7 repelling beads joined by 11 springs

Classical beads a to g move in three dimensions. Each of the springs ab, ad, ag, bc, cd, ce, cf, cg, de, dg, ef has the energy r²/2, and each of the 21 pairs of beads adds 1/r, r being their distance. Springs can cross. Enclose the lowest energy E₀.

Bounds are rounded outwards (lower ones down, upper ones up), the best c down, and energies in other dimensions up. Gaps come from the printed bounds.

For any w > 0, 1/r ≥ m(w) − wr²/2 with m = (3/2)w^(1/3), and equality at w = 1/r³. Giving each pair a weight w leaves Σ m(w) plus a quadratic form in the positions, with the matrix Ω = L − L(w), where L is the springs' graph Laplacian and L(w) that of the weights. So Ω ⪰ 0 proves E₀ ≥ Σ m(w).

Equal weights. The degrees are 3, 2, 5, 4, 3, 2, 3, and det(λ − L) = λ(λ⁶ − 22λ⁵ + 193λ⁴ − 860λ³ + 2040λ² − 2422λ + 1113). Its lowest nonzero root, 1.2627, must cover the eigenvalue 7w of L(w), so w = 0.1803 (rounded down) and E₀ ≥ 17.79.

Paths. There are 11, 9, 1 pairs at graph distances D = 1, 2, 3. Try w = c/D³. By Cauchy–Schwarz a pair's r² is at most D times the sum of r² along a shortest path, so it loads each spring there by c/D², shared equally among such paths. The eight heaviest loads, divided by c, are
bc: 1 + (10/3)/4 + (1/4)/9 = 1.8611
cf: 1 + (5/2)/4 + (3/4)/9 = 1.7083
cg: 1 + (7/3)/4 + (1/4)/9 = 1.6111
de: 1 + 2/4 + (1/4)/9 = 1.5278
ad: 1 + (11/6)/4 + (1/2)/9 = 1.5139
ce: 1 + (3/2)/4 = 1.375
ab cd: 1 + (4/3)/4 + (1/4)/9 = 1.3611
ag: 1 + (5/6)/4 + (1/4)/9 = 1.2361
Loads up to 1 keep Ω ⪰ 0, so c ≈ 0.5373. The unrounded c gives m ≈ 1.2195, 0.6097, 0.4065 and E₀ ≥ 19.30. Testing Ω directly allows c = 0.6692, for 20.77.

Free weights. E is convex in the Gram matrix of the beads, so its minimum in 6 dimensions is easy to find, and its unrounded distances give the best w, here rounded down.
pairs | D | r | w | m
ab | 1 | 1.150 | 0.657 | 1.30401
ad | 1 | 1.208 | 0.567 | 1.24152
ag | 1 | 1.052 | 0.86 | 1.42645
bc | 1 | 1.337 | 0.418 | 1.12154
cd | 1 | 1.047 | 0.871 | 1.43251
ce | 1 | 1.078 | 0.799 | 1.39190
cf | 1 | 1.249 | 0.513 | 1.20078
cg | 1 | 1.253 | 0.508 | 1.19687
de | 1 | 1.199 | 0.58 | 1.25093
dg | 1 | 1.000 | 0.999 | 1.49950
ef | 1 | 1.042 | 0.883 | 1.43906
ac | 2 | 1.579 | 0.253 | 0.94871
ae | 2 | 2.281 | 0.0842 | 0.65745
bd | 2 | 1.731 | 0.192 | 0.86535
be | 2 | 2.292 | 0.083 | 0.65431
bf | 2 | 2.402 | 0.0721 | 0.62431
bg | 2 | 1.640 | 0.226 | 0.91368
df | 2 | 2.003 | 0.124 | 0.74799
eg | 2 | 1.894 | 0.147 | 0.79164
fg | 2 | 2.376 | 0.0745 | 0.63117
af | 3 | 2.811 | 0.045 | 0.53353
Ω has the diagonal 0.534, 0.352, 1.638, 0.667, 0.424, 0.288, 0.186, and exact elimination finds only the positive pivots 0.534, 0.132, 0.180, 0.04, 0.002, 0.001. So E₀ ≥ 21.8732. Weights of 14 digits (<0.01 s) give 21.880224, and with the best of 150 descents in 3D,
21.880224 ≤ E₀ ≤ 21.880225.

Relative to the upper bound, the gap is 19% with equal weights, 12% with paths, 5.1% with the best c and under 0.0001% with free weights. The relaxed optimum spans 3 dimensions (numerically), with Σx² = 6.02, 1.96, 0.607 along its principal axes. The best energies found in 1D (24.9329) and in 2D (22.0968) obey the same bound.